Casimir inequalities for the spin-(½, ½, 3/2, ½) Heisenberg orthogonal-dimer chain

Each cell n ∈ ℤ has spins aₙ, bₙ, cₙ and dₙ of lengths ½, ½, 3/2 and ½ (ħ = 1), and

H = Σₙ [−4 (aₙ·bₙ + aₙ·cₙ + bₙ·dₙ + cₙ·dₙ) + bₙ·cₙ + dₙ·aₙ₊₁].

Bound the ground-state energy per cell, e, in exact rationals by adding angular momenta.

Bounds and percentage ranges are rounded outwards (lower ends down, upper ends up). The gap and percentages come from the printed bounds.

Averaged over n, let x = ⟨aₙ·bₙ + bₙ·dₙ⟩/2, y = ⟨aₙ·cₙ + cₙ·dₙ⟩/2, z = ⟨bₙ·cₙ⟩ and u = ⟨dₙ·aₙ₊₁⟩, so that e = −8x − 8y + z + u. A block here is two groups of spins, with one coupling inside each and one between them. The pairs in a group of total length A add up to [A(A + 1) − Σs(s + 1)]/2, and groups of lengths A ≥ B have a scalar product in [−B(A + 1), AB]. A block's lowest level, averaged over its images under the lattice's symmetries, is a linear inequality on the means, and a linear program combines these.

Single bonds give x ≤ 1/4, y ≤ 3/4, z ≥ −5/4 and u ≥ −3/4, so e ≥ −2 − 6 − 5/4 − 3/4 = −10.

Blocks of three spins:
- With b₁ + c₁ of length 1 or 2, −4 a₁·(b₁ + c₁) + b₁·c₁ is at least −2 − 5/4 = −13/4 or −4 + 3/4 = −13/4, so −4x − 4y + z ≥ −13/4 (the last optimum had −21/4).
Then e = −4x + (−4x − 4y + z) − 4y + u ≥ −1 − 13/4 − 3 − 3/4 = −8. An optimal point is x = 1/4, y = 3/4, z = 3/4, u = −3/4. Such blocks of four, five or six gain nothing in x, y, z and u alone.

All two-group blocks of up to six among seven consecutive spins (ordered a₁, b₁, c₁, d₁, a₂, …), with 16 unknowns, stay at −8.

From above, take products of blocks in which two groups at full length are coupled to their least total spin. The projection theorem gives the moments, and a bond between blocks has their product. Periods of 1 and 2 cells were searched.
- Single spins, repeated every two cells: point a₁, b₁, c₁, d₁ up and a₂, b₂, c₂, d₂ down. Then x = 1/4, y = 3/4, z = 3/4 and u = −1/4, so e ≤ −15/2 = −7.5.
- Pairs: nothing lower was found.
- Up to five spins: nothing lower was found.

Numerically, weighted clusters of 10 spins certify e ≥ −7.567 (0.5 s for the best cluster tried), and a matrix-product state of bond dimension 32 certifies e ≤ −7.548 (3 s). The gap between the rational bounds −8 and −15/2 is 0.500, about 6.6% of |e| ≈ 7.548. By the numerical bounds, the rational lower bound's own error is 86 to 91% of that gap.

The matrix-product state has x = 0.2495, y = 0.7484, z = 0.7500 and u = −0.3153 (uncertified). Its excess over −8 is the sum of each inequality's slack times its multiplier:

inequality | slack | multiplier | product
x ≤ 1/4 | 0.0005 | 4 | 0.0020
−4x − 4y + z ≥ −13/4 | 0.0084 | 1 | 0.0084
y ≤ 3/4 | 0.0016 | 4 | 0.0064
u ≥ −3/4 | 0.4347 | 1 | 0.4347

These products, from the rounded means, add up to 0.4515.

With coupling J on the z and u bonds, e = −8x − 8y + Jz + Ju. The inequalities above give:

J | optimal x, y, z, u | e ≥
0 to 2 | 1/4, 3/4, 3/4, −3/4 | −8
2 to 16 | 1/4, 1/4, −5/4, −3/4 | −4 − 2J